Pairing of 26 active neutrons in the orbits below ²⁰⁸Pb: quasi-spin bounds

Above a frozen core, the model keeps five levels (f7/2, i13/2, p3/2, f5/2, p1/2) at ε = 0, 0.7, 1.4, 1.7, 2.3 MeV, with room for Ω = 4, 7, 2, 3, 1 time-reversed pairs. All 26 neutrons are paired (seniority 0). With p_j pairs in level j, and S₊ = Σ S_j₊ creating a pair in any state,
H = 1.4 p₂ + 2.8 p₃ + 3.4 p₄ + 4.6 p₅ − G S₊S₋, G = 0.06 MeV.
Bound the lowest energy E in this sector.

Bounds are rounded outwards (lower ones down, upper ones up), and the terms that go into them to the safe side. Gaps come from the printed numbers, unless stated otherwise.

The levels are quasi-spins 2, 7/2, 1, 3/2, 1/2, with S_j₊S_j₋ = p_j(Ω_j − p_j + 1). The Fermi sea p = (4, 7, 2, 0, 0) gives E ≤ 15.4 − 0.06·(4·1 + 7·1 + 2·1) = 14.62. The total quasi-spin is ≤ 17/2, so its Casimir gives S₊S₋ ≤ 13·5 = 65 and E ≥ 15.4 − 0.06·65 = 11.5. The state φ that attains 65 fills each level to 13/17, and has energy (13/17)·30.2 − 3.9 ≤ 19.1942.

Schur complement. The state φ draws 13 of 17 places without replacement, so its energy variance is (13·4/16)·[85.24/17 − (30.2/17)²] ≤ 6.03938. Orthogonal to φ the quasi-spin is ≤ 15/2, so S₊S₋ ≤ 12·4 and H ≥ 15.4 − 0.06·48 = 12.52. With φ's energy rounded down, the lower root of (19.19411 − E)(12.52 − E) = 6.03938 gives E ≥ 11.7127.

Cauchy–Schwarz. Here the hole ordering S₊S₋ = S₋S₊ + 9 does better. With weights w = 0.071, 0.212, 0.206, 0.341, 0.17 of sum 1, S₋S₊ ≤ Σ S_j₋S_j₊/w_j, so H ≥ Σ f_j(p_j) − 0.54 with convex f_j:
f₁ = −(0.06/0.071)(p + 1)(4 − p), increments −1.6901, 0, 1.6901, 3.3803
f₂ = 1.4 p − (0.06/0.212)(p + 1)(7 − p), increments −0.0151, 0.5509, 1.1170, 1.6830, 2.2491, 2.8151, 3.3811
f₃ = 2.8 p − (0.06/0.206)(p + 1)(2 − p), increments 2.8000, 3.3825
f₄ = 3.4 p − (0.06/0.341)(p + 1)(3 − p), increments 3.2240, 3.5760, 3.9279
f₅ = 4.6 p − (0.06/0.17)(p + 1)(1 − p), increments 4.9529
The 13 smallest increments end at 3.3811 (next: 3.3825) and give p = (4, 7, 1, 1, 0), so E ≥ 0 + 9.8 + 2.21747 + 2.69618 − 0.35295 − 0.54 ≥ 13.8207.

Two-level pieces. Write H as a sum of four pieces, each with one step of the spectrum and a share of G, so that E is at least the sum of their minima. With q pairs above level k, a piece is tridiagonal in q, for two quasi-spins that Perron–Frobenius makes maximal.
k | piece | quasi-spins | q | lowest ≥
1 | 1.4 q − 0.00006 S₊S₋ | 2, 13/2 | 9 to 13 | 12.59705
2 | 1.4 q − 0.03558 S₊S₋ | 11/2, 3 | 2 to 6 | 1.89117
3 | 0.6 q − 0.0243 S₊S₋ | 13/2, 2 | 0 to 4 | −0.45089
4 | 1.2 q − 0.00006 S₊S₋ | 8, 1/2 | 0 to 1 | −0.00313
Piece 1 has diagonal (12.59706, 13.99724, 15.39766, 16.79832, 18.19922) and off-diagonal −0.00006·(√160, √198, 12, √52). Shifted by −12.59705, its pivots are 1.00×10⁻⁵, 1.34, 2.80, 4.20, 5.6 > 0.
Piece 2 has diagonal (2.05282, 3.06144, 4.21238, 5.50564, 6.94122) and off-diagonal −0.03558·(√132, √240, √270, √192). Shifted by −1.89117, its pivots are 0.162, 0.137, 0.0959, 0.0512, 0.30 > 0.
Piece 4 has diagonal (−0.00312, 1.19634) and off-diagonal −0.00006·(√52). Shifted by 0.00313, its pivots are 1.00×10⁻⁵, 1.2 > 0.
Summing all four, E ≥ 14.0342.

Barta. No off-diagonal element of H is positive, so E is at least the least local energy Hψ/ψ of any ψ > 0. With the amplitude Π x_j^p_j on each placement of the 13 pairs, Hψ/ψ = Σ 2ε_j p_j − G[13 + (Σ p_j/x_j)(Σ (Ω_j − p_j) x_j)]. For x = 1, 0.655, 0.301, 0.0942, 0.0697, the five lowest of the 49 fillings p and the highest are
(4, 3, 2, 3, 1): 24.6 − 0.06·(13 + 61.41901·2.62) ≥ 14.1649
(4, 7, 2, 0, 0): 15.4 − 0.06·(13 + 21.33155·0.3523) ≥ 14.1690
(4, 7, 0, 2, 0): 16.6 − 0.06·(13 + 35.91845·0.7659) ≥ 14.1694
(0, 7, 2, 3, 1): 30.2 − 0.06·(13 + 63.52588·4) ≥ 14.1737
(3, 4, 2, 3, 1): 26 − 0.06·(13 + 61.94573·2.965) ≥ 14.1998
(2, 7, 2, 1, 1): 23.4 − 0.06·(13 + 44.29446·2.1884) ≥ 16.8039
So E ≥ 14.1649.

The projected BCS state (S₁₊ + 0.59 S₂₊ + 0.18 S₃₊ + 0.041 S₄₊ + 0.016 S₅₊)¹³|0⟩/13! has a squared norm of about 9.63×10⁻⁷, the t¹³ coefficient of (1 + t)⁴ (1 + 0.3481 t)⁷ (1 + 0.0324 t)² (1 + 0.001681 t)³ (1 + 0.000256 t). It has ⟨p⟩ ≈ 3.98, 6.92, 1.76, 0.326, 0.0172 and, from unrounded values, Σ 2ε_j⟨p_j⟩ ≤ 15.789498 and ⟨S₊S₋⟩ ≥ 22.901209, so E ≤ 15.789498 − 0.06·22.901209 ≤ 14.41543. Barta's least and greatest local energies Hψ/ψ for a converged ψ > 0 (49 components, 20 ms) give 14.40661 ≤ E ≤ 14.40662, with ⟨p⟩ ≈ 3.98, 6.91, 1.76, 0.332, 0.0178. That upper bound is a gain of 0.21338 MeV on the sea, of which this projected state misses 4.1%.

The column G = 0.06 gives the gap from each lower bound above to 14.40662, as a share of that gain. The other two use their own gains, and retuned, unrounded bounds.
method | G = 0.015 | G = 0.06 | G = 0.24 | time
Casimir | 10537% | 1362% | 97% | <1 ms
Schur | 17131% | 1262% | 52% | <1 ms
Cauchy–Schwarz | 823% | 275% | 53% | 70 ms
two-level pieces | 336% | 175% | 15% | 50 ms
Barta | 225% | 113% | 5.4% | 60 ms